An entropy bound for a polygonal well

(a) A particle in the plane has H = −∇² + N² (ħ²/2m = 1), where N = max[3x − y, 2y − 2x, −3x, −3x − y, −2x − 2y]. Enclose its lowest energy E₀.
(b) As in (a), with N = max[4x − y, 2y − 2x, −3x, −3x − y, −2x − 2y].

Bounds are rounded outwards (lower ones down, upper ones up). Percentage gaps come from the rounded numbers as printed.

(a) Cut the polygon N ≤ 1 into triangles from the origin. The polygon's sides are
  3x − y = 1 from (1/8, −5/8) to (3/4, 5/4): area 5/16, |∇N|² = 10
  2y − 2x = 1 from (3/4, 5/4) to (−1/3, 1/6): area 13/48, |∇N|² = 8
  −3x = 1 from (−1/3, 1/6) to (−1/3, 0): area 1/36, |∇N|² = 9
  −3x − y = 1 from (−1/3, 0) to (−1/4, −1/4): area 1/24, |∇N|² = 10
  −2x − 2y = 1 from (−1/4, −1/4) to (1/8, −5/8): area 3/32, |∇N|² = 8
So its area is A = 5/16 + 13/48 + 1/36 + 1/24 + 3/32 = 215/288, and |∇N|² has the mean μ = (25/8 + 13/6 + 1/4 + 5/12 + 3/4)/(215/288) = 1932/215.

The logarithmic Sobolev inequality and Gibbs's principle give βE₀ ≥ 2 + ln(πβ/Z) for every β > 0, where Z = ∫exp(−βN²) = A/β. The best β makes the right side 2. The logarithmic Sobolev bound is E₀ ≥ 2√(π/A) = 2√(288π/215) = 24√430·√π/215 > 4.10.

The state exp(−aN²/2) has the energy μa + 1/a. The best width of the trial state gives E₀ ≤ 2√μ = 2√(1932/215) = 4√103845/215 < 6.00.

So 4.10 ≤ E₀ ≤ 6.00, a gap of 32% of the upper bound. A grid gives about 4.69 (uncertified).

(b) The polygon's sides are
  4x − y = 1 from (1/10, −3/5) to (1/2, 1): area 1/5, |∇N|² = 17
  2y − 2x = 1 from (1/2, 1) to (−1/3, 1/6): area 5/24, |∇N|² = 8
  −3x = 1 from (−1/3, 1/6) to (−1/3, 0): area 1/36, |∇N|² = 9
  −3x − y = 1 from (−1/3, 0) to (−1/4, −1/4): area 1/24, |∇N|² = 10
  −2x − 2y = 1 from (−1/4, −1/4) to (1/10, −3/5): area 7/80, |∇N|² = 8
So its area is A = 1/5 + 5/24 + 1/36 + 1/24 + 7/80 = 407/720, and |∇N|² has the mean μ = (17/5 + 5/3 + 1/4 + 5/12 + 7/10)/(407/720) = 4632/407.

The logarithmic Sobolev bound is E₀ ≥ 2√(π/A) = 2√(720π/407) = 24√2035·√π/407 > 4.71.

The best width of the trial state gives E₀ ≤ 2√μ = 2√(4632/407) = 4√471306/407 < 6.75.

So 4.71 ≤ E₀ ≤ 6.75, a gap of 30% of the upper bound. A grid gives about 5.31 (uncertified).